The Neumann gap of a polyomino of 19 squares

· · · · A · · ·
· · B · C · · ·
· D E F G H I J
· K · L · · · ·
M N O P · · · ·
· · · Q · · · ·
· · R S · · · ·

With ∂ψ/∂n = 0 on the boundary of these 19 unit squares, the continuum −∇² has λ₁ = 0. Bound λ₂. Refine the bounds with high-order elements.

Bounds are rounded outwards (lower ones down, upper ones up). Widths come from the printed bounds.

Let m be the mean of ψ on a square. Over adjacent pairs, Σ(m − m′)² ≤ ∫|∇ψ|², and the variance within the squares is at most ∫|∇ψ|²/π². Adding the variances between and within them gives 1/λ₂ ≤ 1/a + 1/π², where a is the gap of the squares' graph Laplacian.

Dropping NO leaves a tree. Join every pair of squares by its path. By Cauchy–Schwarz, 19/a is at most the largest total length of the paths through one link.

link | smaller side | sizes | each side's summed distances to it | total length
FL | LOPQRS | 6, 13 | 12, 32 | 6×13 + 13×12 + 6×32 = 426
EF | BDEKMN | 6, 13 | 11, 33 | 6×13 + 13×11 + 6×33 = 419
FG | ACGHIJ | 6, 13 | 9, 35 | 6×13 + 13×9 + 6×35 = 405
LP | OPQRS | 5, 14 | 7, 45 | 5×14 + 14×7 + 5×45 = 393
DE | DKMN | 4, 15 | 6, 47 | 4×15 + 15×6 + 4×47 = 338
DK | KMN | 3, 16 | 3, 62 | 3×16 + 16×3 + 3×62 = 282
PQ | QRS | 3, 16 | 3, 60 | 3×16 + 16×3 + 3×60 = 276
GH | HIJ | 3, 16 | 3, 51 | 3×16 + 16×3 + 3×51 = 249
KN | MN | 2, 17 | 1, 78 | 2×17 + 17×1 + 2×78 = 207
QS | RS | 2, 17 | 1, 76 | 2×17 + 17×1 + 2×76 = 203
HI | IJ | 2, 17 | 1, 67 | 2×17 + 17×1 + 2×67 = 185
CG | AC | 2, 17 | 1, 54 | 2×17 + 17×1 + 2×54 = 159
MN | M | 1, 18 | 0, 95 | 18 + 95 = 113
RS | R | 1, 18 | 0, 93 | 18 + 93 = 111
IJ | J | 1, 18 | 0, 84 | 18 + 84 = 102
AC | A | 1, 18 | 0, 71 | 18 + 71 = 89
OP | O | 1, 18 | 0, 65 | 18 + 65 = 83
BE | B | 1, 18 | 0, 56 | 18 + 56 = 74

So a ≥ 19/426 and λ₂ ≥ 0.0444. The full Laplacian has the diagonal (1, 1, 2, 2, 3, 3, 3, 2, 2, 1, 2, 2, 1, 3, 2, 3, 2, 1, 2). With 0.0896 taken off it, the pivots are 0.910, 0.910, 0.812, 1.91, 1.29, 2.13, 1.21, 1.08, 0.988, −0.102, 1.23, 2.26, 0.910, 0.996, 0.906, 1.48, 1.23, 0.910, 0.0010. Only J's is negative, so a > 0.0896 and λ₂ ≥ 0.0887. From above, try a bilinear ψ with these corner values:

  ·   ·   ·   ·  13  13   ·   ·   ·
  ·   ·  −2  −2  12  12   ·   ·   ·
  ·  −5  −3  −1   8  12  19  23  24
  ·  −6  −5  −1   3  13  19  23  24
 −9  −8  −8  −6  −5   ·   ·   ·   ·
 −9  −9  −8 −10 −11   ·   ·   ·   ·
  ·   · −17 −15 −14   ·   ·   ·   ·
  ·   · −17 −16 −16   ·   ·   ·   ·

Summed from A to S, ∫|∇ψ|² = (6 + 10 + 64 + 28 + 64 + 316 + 354 + 256 + 96 + 6 + 40 + 300 + 4 + 4 + 40 + 154 + 100 + 16 + 16)/6 = 937/3, ∫ψ² = (5628 + 148 + 4384 + 826 + 256 + 334 + 3084 + 9058 + 15924 + 19884 + 1660 + 330 + 2758 + 2452 + 2320 + 2380 + 5674 + 9514 + 8380)/36 = 47497/18 and ∫ψ = −1/4. Without its mean, ψ gives λ₂ ≤ 0.119. On triangles of diameter h, Crouzeix–Raviart elements with Liu's correction, and conforming linear ones, give these lower and upper bounds:

h | edges | lower | upper | width/upper | time
1 | 133 | 0.095 | 0.121 | 21% | 20 ms
1/2 | 494 | 0.102 | 0.113 | 9.7% | 20 ms
1/4 | 1900 | 0.1052 | 0.1094 | 3.8% | 50 ms
1/8 | 7448 | 0.1064 | 0.1081 | 1.6% | 0.4 s (also bounding λ₃ to λ₆)

The finest mesh also proves λ₃ ≥ ρ = 0.212. For a normalized trial state u of energy Λ < ρ and a field σ with div σ = −Λu and σ·n = 0 on the walls, let η² = ∫|σ − ∇u|². Lehmann–Goerisch gives 1/λ₂ ≤ 1/Λ + ρη²/(Λ²(ρ − Λ)).

degree | triangles | η² | lower | upper Λ | width/upper | time
2 | 76 | 0.0034 | 0.1030 | 0.1097 | 6.1% | 30 ms
3 | 364, graded | 4.1×10⁻⁵ | 0.107202 | 0.1072853 | 0.078% | 60 ms
4 | 652, graded | 1.2×10⁻⁶ | 0.1072538 | 0.1072563 | 0.0023% | 0.2 s